Two electrons in an oblate quantum dot

Two electrons in a trap with frequencies 1, 1 and 3 have the relative Hamiltonian H = p² + ¼[x² + y² + 9z²] + λ/r on ℝ³, in oscillator units, with λ = 9. E₁ ≤ E₂ ≤ … are its singlet levels that are odd in z, with angular momentum 1 about that axis.

Bounds, including ρ, are rounded outwards (lower ones down, upper ones up). Gaps come from the printed numbers.

At λ = 0, the levels 3(i + ½) + (j + 1), with i odd and j = 1, 3, …, begin with 6.5 at (1, 1), 8.5 at (1, 3), 10.5 at (1, 5), 12.5 at (1, 7), 12.5 at (3, 1) and 14.5 at (1, 9). The tangent 9/r ≥ 13.5/2.93 − 4.5r²/2.93³ takes 0.7156 off each squared trap frequency, leaving modes 2.8783 and 0.5333. So E₁ ≥ 9.991 from 4.6075 + 1.5 × 2.8783 + 2 × 0.5333 and E₂ ≥ 11.058 from 4.6075 + 1.5 × 2.8783 + 4 × 0.5333.

Trial functions are rᵏ Y(l, m = 1) exp(−0.425r²), with θ the angle from the z axis and |l| ≤ k ≤ D. H sends rᵏ to [l(l + 1) − k(k + 1)]rᵏ⁻² + λrᵏ⁻¹ + (1.7k + 2.55)rᵏ + (−0.4725 + 2 cos²θ)rᵏ⁺², and between l = 2, 4 and 6, cos²θ has diagonal 3/7, 37/77, 27/55 and couplings √(8/147) and √(280/4719).

Levels rise with λ, and if Eₙ₊₁ ≥ ρ, a state with mean η < ρ and variance σ² proves Eₙ ≥ η − σ²/(ρ − η). So start from E₆ ≥ 14.5, and raise λ while the Ritz value of E₅ (D = 28) stays under that.
λ | Ritz values just below η | η − σ²/(ρ − η) | from here on
4.5 | 8.61, 10.38, 12.20, 14.06 | 14.4226 − (6.9×10⁻⁶)/(14.5 − 14.4226) | E₅ ≥ 14.422
5.25 | 8.92, 10.67, 12.48 | 14.3200 − 0.00018/(14.422 − 14.3200) | E₄ ≥ 14.318

At λ = 9, take ρ = 14.318. On the lowest three Ritz vectors, each negative eigenvalue μ of H − ρ against (H − ρ)² gives one of Lehmann's lower bounds ρ + 1/μ, from E₃ down. E₁'s gap is relative to its Coulomb shift 3.88.
D | functions | E₃ | E₂ | E₁ | σ² for E₁ | gap | time
4 | 4 | [10.68, 18.95] | ≤ 15.005 | ≤ 11.116 | 2.9 | – | 7 ms
6 | 9 | [11.03, 16.87] | [8.79, 13.28] | ≤ 10.622 | 1.4 | – | 9 ms
8 | 16 | [11.82, 15.25] | [10.26, 12.55] | ≤ 10.450 | 0.58 | – | 10 ms
12 | 36 | [12.15, 14.07] | [10.38, 12.13] | [5.18, 10.39] | 0.045 | 134% | 20 ms
16 | 64 | [13.08, 13.84] | [12.050, 12.082] | [10.38334, 10.38384] | 0.0016 | 0.013% | 40 ms
24 | 144 | [13.8108, 13.8129] | [12.079175, 12.079193] | [10.38377132, 10.38377149] | 6.2×10⁻⁷ | 4.4×10⁻⁶% | 0.097 s
32 | 256 | [13.8127843, 13.8127855] | [12.079191343, 12.079191349] | [10.383771467, 10.383771468] | 1.1×10⁻¹⁰ | 2.6×10⁻⁸% | 0.21 s
For E₁ alone, ρ = 11.058 would have served too. E₁'s trial state has weights 0.4990, 0.3508, 0.1171, 0.0271, 0.0050, 0.0008, 0.0001 in l = 2, 4, 6, 8, 10, 12, 14, and under 0.0001 in each other l.